Ground-state bootstrap of a double well coupled to three harmonic modes

On the whole of ℝ⁴, with ħ = 1, H = ½(p_x² + p_y² + p_z² + p_w²) + V and
  V = 0.5(x² − 2)² + (y − x²)² + 3z² + 0.25x²z² + 2(w − x²/4)².
Bound the ground energy E₀ on both sides.

Bounds, including derived ones, are rounded outwards (lower ones down, upper ones up). Widths, growth factors and percentages come from the printed numbers.

Expanded, V = 1.625x⁴ + 0.25x²z² − 2x²y − x²w − 2x² + y² + 3z² + 2w² + 2. The ground state is invariant under z → −z and x → −x. The partial derivatives of V are
  V_x = 6.5x³ + 0.5xz² − 4xy − 2xw − 4x
  V_y = −2x² + 2y
  V_z = 0.5x²z + 6z
  V_w = −x² + 4w
Stationarity, ⟨[H, O]⟩ = 0, gives
  O = xp_x: ⟨p_x²⟩ = 6.5⟨x⁴⟩ + 0.5⟨x²z²⟩ − 4⟨x²y⟩ − 2⟨x²w⟩ − 4⟨x²⟩
  O = yp_y: ⟨p_y²⟩ = −2⟨x²y⟩ + 2⟨y²⟩
  O = zp_z: ⟨p_z²⟩ = 0.5⟨x²z²⟩ + 6⟨z²⟩
  O = wp_w: ⟨p_w²⟩ = −⟨x²w⟩ + 4⟨w²⟩
  O = p_y: −2⟨x²⟩ + 2⟨y⟩ = 0
  O = p_w: −⟨x²⟩ + 4⟨w⟩ = 0
So E₀ = ⟨ε⟩, with ε = 4.875x⁴ + 0.75x²z² − 5x²y − 2.5x²w − 4x² + 2y² + 6z² + 4w² + 2.

Every state has ⟨O†O⟩ ≥ 0, and the ground state also has ⟨O†[H, O]⟩ ≥ 0, as O cannot lower its energy. For O = ∂_x + W, with a polynomial W, these are ⟨P⟩ ≥ 0 and ⟨N⟩ ≥ 0, where
  P = xV_x + W² − W_x, N = ½V_xx − 2WV_x + 0.5|∇W|², and likewise in the other variables.

From below:
  O = ∂_x + 0.2x: P₁ = 6.5x⁴ + 0.5x²z² − 4x²y − 2x²w − 3.96x² − 0.2
  O = ∂_y + 1.4y − 1.4x²: P₂ = 1.96x⁴ − 5.92x²y + 3.96y² − 1.4
  O = ∂_z + 2.4z: P₃ = 0.5x²z² + 11.76z² − 2.4
  O = ∂_w + 2w − 0.5x²: P₄ = 0.25x⁴ − 3x²w + 8w² − 2
  ε − 0.5P₁ − 0.5P₂ − 0.5P₃ − 0.5P₄ = 0.52x⁴ + 0.25x²z² − 0.04x²y − 2.02x² + 0.02y² + 0.12z² + 5
This equals 2.9 + 0.12z² + 0.25x²z² + vᵀGv, where the positive pivots of G's Gaussian elimination show that it is a sum of squares:
  v = (y, x², 1), G = [0.02, −0.02, 0; −0.02, 0.52, −1.01; 0, −1.01, 2.1], pivots ≈ 0.020, 0.50, 0.060
Hence E₀ ≥ 2.9.

From above:
  O = ∂_x + 2.96x: N₅ = −38.48x⁴ − 2.96x²z² + 23.68x²y + 11.84x²w + 33.43x² + 0.25z² − 2y − w + 2.3808
  O = ∂_y + 1.41y: N₆ = 5.64x²y − 5.64y² + 1.99405
  O = ∂_z + 2.53z: N₇ = −2.53x²z² + 0.25x² − 30.36z² + 6.20045
  O = ∂_w + 2w: N₈ = 4x²w − 16w² + 4
  −ε − 0.127N₅ − 0.355N₆ − 0.199N₇ − 0.251N₈ − 0.128V_y − 0.032V_w = 0.01196x⁴ + 0.12939x²z² − 0.00956x²y − 0.00768x²w − 0.00736x² + 0.0022y² + 0.00989z² + 0.016w² − 0.002y − 0.001w − 5.2481389
This equals −5.32 + 0.00989z² + 0.12939x²z² + vᵀGv:
  v = (w, y, x², 1), G = [0.016, 0, −0.00384, −0.0005; 0, 0.0022, −0.00478, −0.001; −0.00384, −0.00478, 0.01196, −0.00368; −0.0005, −0.001, −0.00368, 0.0718611], pivots ≈ 0.016, 0.0022, 6.5×10⁻⁴, 0.017
Hence E₀ ≤ 5.32.

Give weight 1 to x and z and weight 2 to y, w and each momentum. Both conditions, for all O up to a total weight, and stationarity, for products of two such O, form a semidefinite program in the moments. Its least and greatest ⟨H⟩ bound E₀, and its duals are checked exactly. The width between the bounds is relative to the zero-point energy, E₀ − min V ≈ 4.70.

constraints | free moments | lower | upper | width | seconds
⟨V⟩ with position moments only | 14 | 0 | none | — | 0.06
weight 2, without ⟨O†[H, O]⟩ ≥ 0 | 11 | 2.99 | none | — | 0.08
weight 2 (12 operators) | 11 | 2.99 | 5.25 | 0.48 | 0.1
weight 3 (28 operators) | 36 | 4.621 | 5.00 | 0.081 | 0.3
weight 4 (72 operators) | 87 | 4.6956 | 4.720 | 0.0052 | 3
weight 5 (144 operators) | 226 | 4.69724 | 4.69768 | 9.4×10⁻⁵ | 51

Trial states give E₀ ≤ 4.90 (Hartree product) and E₀ ≤ 4.69740 (26 oscillator states a variable). The bootstrap's upper bound passes the first at weight 4.

With constraints left out at weight 4, each bound's distance from the opposite end of the best interval, [4.69724, 4.69740], grows by the factor in brackets:

restriction | lower | upper
momenta appear in no product | 4.52 (×99) | 5.18 (×21)
no product of two momenta | 4.679 (×10) | 4.82 (×5.4)
⟨O†[H, O]⟩ ≥ 0 only to weight 3, stationarity kept | 4.664 (×19) | 4.99 (×13)
no O of weight 4 acts on x | 4.627 (×39) | 4.99 (×13)
no O of weight 4 acts on y | 4.6924 (×2.8) | 4.83 (×5.8)

The same constraints bound other means. The further columns are uncertified.

mean of | certified at weight 4 | a loose optimum at weight 2, without ⟨O†[H, O]⟩ ≥ 0 | Hartree product state
y | [0.838, 0.873] | 2.03 | 0.60
w | [0.2097, 0.2182] | 0.51 | 0.15
x² | [0.838, 0.873] | 2.03 | 0.60
y² | [1.265, 1.338] | 4.48 | 0.72
z² | [0.19726, 0.19752] | 0.20 | 0.20
w² | [0.3098, 0.3144] | 0.51 | 0.27
x²y² | [1.62, 1.78] | not fixed | 0.43
z²w² | [0.06090, 0.06171] | not fixed | 0.054
yw | [0.232, 0.252] | 1.03 | 0.091

The covariance of x² and y² is in [0.45, 0.72], so they are correlated. The variance of x is at least 0.838, so the dipole sum rule makes its polarizability at least 4 × 0.838² ≥ 2.808. A Gaussian with variances 0.38, 0.35, 0.2 and 0.25, centred at (0, 0.38, 0, 0.09), gives E₀ ≤ 5.062, above the best upper bound by 7.8% of the zero-point energy.